Is there a gap in a chain of 4 species with biased exchange?

Each site of an infinite chain has the states |0⟩, |1⟩, |2⟩, |3⟩, and H = Σhᵢ, where hᵢ acts on 2 consecutive sites as P₁ + 3P₂ + 2P₃ + P₄ + P₅ + 3P₆, with orthogonal projectors on
P₁: |01⟩ − 3|10⟩
P₂: |02⟩ − 3|20⟩
P₃: 2|03⟩ − 3|30⟩
P₄: |12⟩ − 2|21⟩
P₅: |13⟩ − 2|31⟩
P₆: |23⟩ − 2|32⟩
Bound Δ, the infimum of the positive spectrum over all finite defects and domain walls between zero-energy states.

All bounds are rounded outwards (lower ones down, upper ones up). The percentage after “at least” comes from the printed bounds, and is rounded down.

The moves conserve the counts N(1), N(2) and N(3). Up to period 3, the repeating patterns on which no term acts are 0, 1, 2 and 3.

Upper bounds. H maps a finite defect in such patterns only to other shapes and positions of it, and any positive level among these is at least Δ (z is the Bloch phase per step, tried at ±1). A search of hundreds of defects for low levels gave these examples:
- …000 2 000… only hops, in steps of 1. On it 10H = 30 − 9z − 9z⁻¹. At z = 1 this is 6/5.
- …000 1 000… only hops, in steps of 1. On it 10H = 10 − 3z − 3z⁻¹. At z = 1 this is 2/5.
- …000 3 000… only hops, in steps of 1. On it 13H = 26 − 12z − 12z⁻¹. At z = 1 this is 2/13.

On 3 sites, h₁+h₂ splits the strings on which it acts into connected classes. Those with the lowest nonzero levels are:
001 010 100 (and 1 more with this spectrum): [[1,−3,0], [−3,10,−3], [0,−3,9]]/10, eigenvalues 0, 7/10, 13/10
003 030 300 (and 1 more with this spectrum): [[8,−12,0], [−12,26,−12], [0,−12,18]]/13, eigenvalues 0, 14/13, 38/13
012 021 102 120 201 210: [[3,−4,−3,0,0,0], [−4,11,0,0,−9,0], [−3,0,12,−9,0,0], [0,0,−9,29,0,−4], [0,−9,0,0,28,−3], [0,0,0,−4,−3,17]]/10, eigenvalues 0, 0.769, 0.980, 1.64, 3.21, …
013 031 103 130 301 310: [[39,−52,−39,0,0,0], [−52,184,0,0,−120,0], [−39,0,197,−120,0,0], [0,0,−120,206,0,−52], [0,−120,0,0,193,−39], [0,0,0,−52,−39,221]]/130, eigenvalues 0, 0.581, 0.688, 1.69, 2.41, …
112 121 211 (and 3 more with this spectrum): [[1,−2,0], [−2,5,−2], [0,−2,4]]/5, eigenvalues 0, 3/5, 7/5
123 132 213 231 312 321: [[4,−6,−2,0,0,0], [−6,13,0,0,−2,0], [−2,0,5,−2,0,0], [0,0,−2,7,0,−6], [0,−2,0,0,5,−2], [0,0,0,−6,−2,16]]/5, characteristic polynomial x(5x − 3)(5x − 7)(25x³ − 200x² + 471x − 276), eigenvalues 0, 3/5, 0.876, 7/5, 3.26, …

Lower bounds. Let εₘ be the least nonzero level of m consecutive terms with open ends. Terms more than 1 apart commute, so their products are ≥ 0, and ‖h‖ ≤ 3. Squaring the block and adding its translates, as Knabe did, then gives Δ ≥ (mεₘ − 3)/(m − 1), which no length below makes positive. A semidefinite program also finds a γ for which H² − γH splits into positive m-term pieces and positive distant products, so Δ ≥ γ.
m | largest matrix | εₘ ≥ | in the class of | unknowns in the program | γ | seconds
2 | 6 | 0.5807 | 013 | 6 | 0.153846 | 0.06
3 | 24 | 0.4070 | 0133 | – | not run | 0.03
4 | 60 | 0.3254 | 01333 | – | not run | 0.06
5 | 180 | 0.2787 | 001333 | – | not run | 0.3

A short certificate, checked exactly, is M = {h₁,h₂} + ΣᵢΣ_P aᵢ(P) g(P) Pᵢ ≥ 0, where h = Σg(P) P:
projector | g | a₁, a₂ | g − Σa
P₁ | 1 | 2/3, 7/39 | 2/13
P₂ | 3 | 2, 11/13 | 2/13
P₃ | 2 | 12/13, 12/13 | 2/13
P₄ | 1 | 1/2, 9/26 | 2/13
P₅ | 1 | 2/7, 51/91 | 2/13
P₆ | 3 | 1, 24/13 | 2/13
The anticommutators have total weight 1 at distance 1, as in H², and farther terms commute and have products ≥ 0. So the translates of M add up to at most H² − (2/13)H, and Δ ≥ 2/13. On the tightest classes of connected states on which a term acts, M is
001 010 100 (and 1 more with this spectrum): [[70,−327,351], [−327,1592,−1833], [351,−1833,2340]]/3900, eigenvalues 0, 0.0270, 0.999
003 030 300 (and 1 more with this spectrum): [[96,−240,144], [−240,600,−360], [144,−360,216]]/169, eigenvalues 0 (×2), 912/169
012 021 102 120 201 210: [[686,−1164,−1365,1053,1404,0], [−1164,5292,468,0,−10179,1053], [−1365,468,5436,−6831,0,1404], [1053,0,−6831,13512,468,−6396], [1404,−10179,0,468,23236,−4305], [0,1053,1404,−6396,−4305,7806]]/3900, eigenvalues 0, 0.131, 0.217, 1.41, 5.11, …
013 031 103 130 301 310: eigenvalues 0, 0.00962, 0.0236, 1.63, 3.53, …
023 032 203 230 302 320: eigenvalues 0, 0.0210, 0.0826, 9.23, 11.8, …
112 121 211 (and 1 more with this spectrum): [[45,−142,104], [−142,453,−338], [104,−338,260]]/650, characteristic polynomial x(32500x² − 37900x + 357), eigenvalues 0, 0.00950, 1.16
113 131 311 (and 1 more with this spectrum): [[255,−692,364], [−692,1878,−988], [364,−988,520]]/2275, characteristic polynomial x(56875x² − 66325x + 6), eigenvalues 0, 0.0000905, 1.17
123 132 213 231 312 321: eigenvalues 0, 0.0113, 0.0682, 1.25, 6.94, …
223 232 322 (and 1 more with this spectrum): [[360,−954,468], [−954,2571,−1326], [468,−1326,780]]/325, characteristic polynomial x(8125x² − 92775x + 24948), eigenvalues 0, 0.276, 11.1

The certificate meets the last defect's level, so Δ = 2/13 exactly. The level ε₅ exceeds Δ by at least 81%.